A particle in a polyomino of 16 squares with four partitions

· · A B C ·
· · D E F G
· · H I J K
L M N O P ·

A to P are unit squares. Walls of zero thickness stand between A and D, between B and C, between E and F and between H and N. Bound the lowest eigenvalue λ of the continuum −∇² in the lettered region, with ψ = 0 on its walls. Which shared edges matter most to the lower bound?

Bounds are rounded outwards (lower ones down, upper ones up). Gaps and losses come from the printed bounds.

Enlarging the region lowers λ, so the enclosing 6×4 box gives λ ≥ π²(1/36 + 1/16) ≥ 0.8910. Rounding it into a disc of the same area 16 also lowers it (Faber–Krahn), so λ ≥ 2.4048²π/16 ≥ 1.135. Along a wall-to-wall chord of length ℓ, the kinetic energy is at least π²/ℓ² per unit probability. Summed over the axis-parallel chords through a point, 1/ℓ² is 1/25 + 1/16 = 41/400 in O and P; 1/16 + 1/16 = 1/8 in I and J; 1/16 + 1/4 = 5/16 in B, E, F, H and K; 1/4 + 1/4 = 1/2 in D and G; 1/25 + 1 = 26/25 in L, M and N; 1/16 + 1 = 17/16 in C; and no less in A. So λ ≥ 41π²/400 ≥ 1.011.

The inscribed 2×2 rectangle DEHI gives λ ≤ π²/2 ≤ 4.935. A better trial state mixes the normalized ground states of four rectangles, each extended by zero: u₁ on DEHI (2×2, level 4.935), u₂ on FGJK (2×2, level 4.935), u₃ on IJOP (2×2, level 4.935) and u₄ on HIJK (4×1, level 10.49). Where they overlap, (∫uᵢuⱼ, ∫∇uᵢ·∇uⱼ) is (0.101, −0.500) for u₁u₃ and u₂u₃; (0.360, 1.12) for u₁u₄ and u₂u₄; (0.509, 1.58) for u₃u₄. These are rounded to the safe side, and ψ = 7u₁ + 7u₂ + 10u₃ + u₄ has ∫ψ² ≥ 247.54 and ∫|∇ψ|² ≤ 910.58, so λ ≤ 3.679.

Hersch's method gives each shared edge its own number p, and adds p∫ψ² over that edge to the energy on one side and −p∫ψ² on the other, which changes nothing in total. Each square then separates into intervals with these Robin coefficients at their ends (∞ at walls), and λ is at least the lowest square's level. The table gives each interval's two coefficients and its ground state, with rounded constants and coordinates measured within the square, and adds up the exact levels, each rounded down.

square | x ends: ground state | y ends: ground state | level ≥
A | (∞, −2.7): sinh(2.67x) | (∞, ∞): sin(πy) | −7.153 + 9.869 = 2.716
B | (2.7, ∞): sin(2.41(1−x)) | (−1.9, ∞): sinh(1.80(1−y)) | 5.819 − 3.236 = 2.583
C | (∞, ∞): sin(πx) | (−2.7, ∞): sinh(2.67(1−y)) | 9.869 − 7.153 = 2.716
D | (∞, −0.7): sin(0.921x) | (−0.4, ∞): sin(1.26(1−y)) | 0.847 + 1.598 = 2.445
E | (0.7, ∞): sin(1.92(1−x)) | (−1.1, 1.9): sinh(1.02(1−y) + 0.60) | 3.687 − 1.033 = 2.654
F | (∞, 0.7): sin(1.92x) | (−1.2, 2.7): sinh(1.09(1−y) + 0.43) | 3.687 − 1.189 = 2.498
G | (−0.7, ∞): sin(0.921(1−x)) | (−0.3, ∞): sin(1.35(1−y)) | 0.847 + 1.829 = 2.676
H | (∞, −1.2): sinh(0.790x) | (∞, 0.4): sin(1.79y) | −0.625 + 3.206 = 2.581
I | (1.2, 0.1): cos(0.985x − 0.88) | (0.6, 1.1): cos(1.20y − 0.46) | 0.969 + 1.447 = 2.416
J | (−0.1, 1.1): cos(0.812x + 0.12) | (0.9, 1.2): cos(1.33y − 0.60) | 0.659 + 1.767 = 2.426
K | (−1.1, ∞): sinh(0.553(1−x)) | (∞, 0.3): sin(1.74y) | −0.307 + 3.032 = 2.725
L | (∞, −2.7): sinh(2.67x) | (∞, ∞): sin(πy) | −7.153 + 9.869 = 2.716
M | (2.7, −2.7): exp(2.7x) | (∞, ∞): sin(πy) | −7.290 + 9.869 = 2.579
N | (2.7, −2.7): exp(2.7x) | (∞, ∞): sin(πy) | −7.290 + 9.869 = 2.579
O | (2.7, 0.1): sin(1.23x + 0.43) | (∞, −0.6): sin(1.05y) | 1.502 + 1.108 = 2.610
P | (−0.1, ∞): sin(1.50(1−x)) | (∞, −0.9): sin(0.542y) | 2.263 + 0.294 = 2.557

Hence λ ≥ 2.416, set by I. Subdividing tightens this. Each row below uses the optimal p on its grid for the lower bound, and Rayleigh–Ritz with piecewise biquadratic functions for the upper one. Graded parts grow as 1:3:5:… from both ends.

parts per side | numbers p | functions | lower | upper | gap/upper | time
1 | 18 | 37 | 2.500 | 3.200 | 22% | 10 ms
2 equal | 100 | 201 | 2.694 | 3.116 | 14% | 30 ms
4 equal | 456 | 913 | 2.839 | 3.068 | 7.5% | 50 ms
8 equal | 1936 | 3873 | 2.926 | 3.044 | 3.9% | 0.3 s
8 graded | 1936 | 3873 | 2.973 | 3.028 | 1.8% | 0.2 s
16 graded | 7968 | 15937 | 3.005 | 3.023 | 0.60% | 1.0 s

The certificate's 2.416 closes 68% of the gap between Faber–Krahn's 1.135 and the upper bound 3.023.

The undivided squares give 2.500 with optimal p. Here one edge at a time is held at p = 0, a plain Neumann cut, and the others are re-optimized.

edge | size of its best p | λ ≥ | loss
F–J | 1.24 | 2.196 | 0.304
E–I | 1.19 | 2.199 | 0.301
H–I | 1.18 | 2.246 | 0.254
J–P | 0.92 | 2.269 | 0.231
J–K | 1.17 | 2.294 | 0.206
N–O | 2.71 | 2.310 | 0.190
I–O | 0.64 | 2.328 | 0.172
D–E | 0.75 | 2.431 | 0.069
F–G | 0.77 | 2.438 | 0.062
C–F | 2.74 | 2.451 | 0.049
B–E | 1.93 | 2.453 | 0.047
A–B | 2.74 | 2.487 | 0.013
I–J | 0.10 | 2.490 | 0.010
D–H | 0.32 | 2.491 | 0.009

No other edge costs more than the last row. The largest p, 2.74 at A–B (tied with two others), isn't the most needed: its two squares hold 0.2% of the best trial state, and those of F–J hold 31%.